Delsarte–Yudin bounds for 63 axes on ℝP³ with the Gaussian core exp(−6r²)

N = 63 undirected axes in ℝ⁴ act as classical particles. Two at an angle θ have the distance r = sin θ. (As unit quaternions they are orientations of a rigid body, and θ is half the rotation angle.) The energy E sums exp(−6r²) over all 1953 pairs, and E₀ is its minimum.

Bounds are rounded outwards (lower ones down, upper ones up). Gaps come from the printed bounds, and shares of the gap are rounded so that they add up.

With t = cos²θ, a pair has f(t) = exp(6t − 6). The zonal polynomials of ℝP³ are P₁ = (4t − 1)/3, P₂ = (16t² − 12t + 1)/5, P₃ = (64t³ − 80t² + 24t − 1)/7, P₄ = (256t⁴ − 448t³ + 240t² − 40t + 1)/9, P₅ = (1024t⁵ − 2304t⁴ + 1792t³ − 560t² + 60t − 1)/11, … By the addition theorem, each structure factor S_k = 1 + (2/63) Σ_pairs P_k(t) is a sum of squares. For h = Σ c_k P_k,
E = 1984.5 c₀ − 31.5 h(1) + Σ_pairs (f − h) + 31.5 Σ_(k≥1) c_k S_k,
so E₀ ≥ 1984.5 c₀ − 31.5 h(1) if h ≤ f and c₁, c₂, … ≥ 0.

Where should h touch f? The uniform moments are ⟨t^j⟩ = 1/4, 1/8, 5/64, 7/128, 21/512, 33/1024, … If S₁ to S_m vanished, a particle's 62 partners would have Σ t^j = 63⟨t^j⟩ − 1 = 59/4, 55/8, 251/64, 313/128, 811/512, 1055/1024, … up to j = m. Rule m, the Gauss or Radau quadrature for these sums, puts w partners at each root t of a polynomial. As f's derivatives are nonnegative, its Hermite interpolant there is an h ≤ f. Each has c_k ≥ 0, and proves E₀ ≥ 31.5 Σ w f. The last column is the rule's own 1 + Σ w P_(m+1)(t), which no real configuration can make negative. All entries are calculated from the unrounded t and w.
m | polynomial | t (w) | f(t) | lower bound | S_(m+1)
1 | 248t − 59 | 0.238 (62) | 0.01033 | 20.1 | −11
2 | t(118t − 55) | 0 (30.35), 0.466 (31.65) | 0.002479, 0.04062 | 42.8 | −6.6
3 | 848t² − 576t + 43 | 0.085 (43.4), 0.594 (18.6) | 0.004137, 0.08744 | 56.87 | −3.7
4 | t(688t² − 592t + 93) | 0 (18.97), 0.207 (29.94), 0.654 (13.09) | 0.002479, 0.008572, 0.1252 | 61.197 | −0.93
5 | 256t³ − 240t² + 48t − 1 | 0.024 (25.41), 1/4 (24.5), 0.664 (12.09) | 0.002855, 0.01111, 0.1332 | 61.568 | 3.6
At m = 6, the rule has a root outside (0, 1). Rule 5 has S₇ = 2.4, S₈ = −2.8, S₉ = 2.8, S₁₀ = 0.18, S₁₁ = 1.9.

For an explicit h of degree 4, round the nodes to 0, 0.2, 0.2, 0.65, 0.65 (doubled where h is tangent). Calculated unrounded and shown to 6 decimals, f's divided differences are
order 0: 0.002479, 0.00823, 0.00823, 0.122456, 0.122456
order 1: 0.028755, 0.049378, 0.253837, 0.734739
order 2: 0.103118, 0.454352, 1.06867
order 3: 0.540361, 1.36515
order 4: 1.268906
h = 0.002479 + 0.028755t + 0.103118t(t − 0.2) + 0.540361t(t − 0.2)² + 1.268906t(t − 0.2)²(t − 0.65)
= 0.002479 − 0.003246t + 0.267645t² − 0.79199t³ + 1.268906t⁴
= 0.042642 + 0.230355 P₁ + 0.269934 P₂ + 0.156253 P₃ + 0.04461 P₄.
Here f − h = t(t − 0.2)²(t − 0.65)² f⁽⁵⁾(ξ)/120 ≥ 0, h(1) = 0.743794 and E₀ ≥ 61.19.

Rule 5 violates S₈ ≥ 0. Linear programs go further, with h ≤ f proved in interval arithmetic.
degree | k > 5 held at S_k ≈ 0 | nearest shells t (w) with w ≥ 0.01, uncertified | lower bound | next S_k ≤ −0.002 (k ≤ 20) | seconds
8 | 8 | 0.093 (16.1), 0.276 (19.42), 0.666 (11.85) | 61.600 | S₉ = −0.85 | 0.06
9 | 8, 9 | 0.146 (16.47), 0.3 (14.53), 0.667 (11.73) | 61.609 | S₁₂ = −0.17 | 0.07
12 | 8, 9, 12 | 0.148 (16.4), 0.301 (14.36), 0.667 (11.72) | 61.609 | S₁₈ = −0.11 | 0.08
18 | 8, 9, 18 | 0.149 (16.37), 0.301 (14.29), 0.667 (11.72) | 61.609 | – | 0.09

The best of 1000 numerical descents has, numerically, 13 kinds of site, with t from 0 to 0.780. Its verified energy gives 61.609 ≤ E₀ ≤ 61.772. Random positions average 90.18, so the correlation energy (the amount that the upper bound saves) is 28.41. Relative to the correlation energy, the gap is 147% at degree 1, 67% at 2, 17% at 3, 2.0% at 4, 0.72% at 5, 0.61% at 8, 0.57% at 9, 0.57% at 12 and 0.57% at 18.

Of the remaining gap of 0.163, Σ (f − h) supplies 29.9% (all shares are uncertified, and from unrounded values). Here the trial's pairs are assigned to the relaxed optimum's nearest shell in t:
r | partners, relaxed | partners, trial | share of gap
0.577 | 11.7 | 12.1 | 27.7%
0.836 | 14.3 | 17.68 | 1.4%
0.922 | 16.4 | 13.05 | 0.5%
0.993 | 13.8 | 6.89 | 0.3%
1.000 | 5.78 | 12.29 | under 0.1%
The S_k supply 70.1%, with 1.6% from those that the next table leaves out. Forbidding P_k at degree 18 adds the last column to the relative gap. A 0 means zero within the solvers' tolerance.
k | c_k | relaxed S_k | trial S_k | share of gap | loss
1 | 0.244 | 0 | 0.00035 | 1.7% | 193%
2 | 0.296 | 0 | 0.00061 | 3.5% | 130%
3 | 0.188 | 0 | 0.00035 | 1.3% | 58%
4 | 0.0733 | 0 | 0.012 | 16.5% | 16%
5 | 0.0153 | 0 | 0.14 | 43.0% | 0.62%
6 | 0 | 4.0 | 3.9 | 0% | 0
7 | 0 | 0.81 | 0.56 | 0% | 0
8 | 0.000947 | 0 | 0.14 | 2.5% | 0.13%

No slack term can exceed the gap, so a ground state has S₁ ≤ 0.163/(31.5c₁) ≤ 0.022.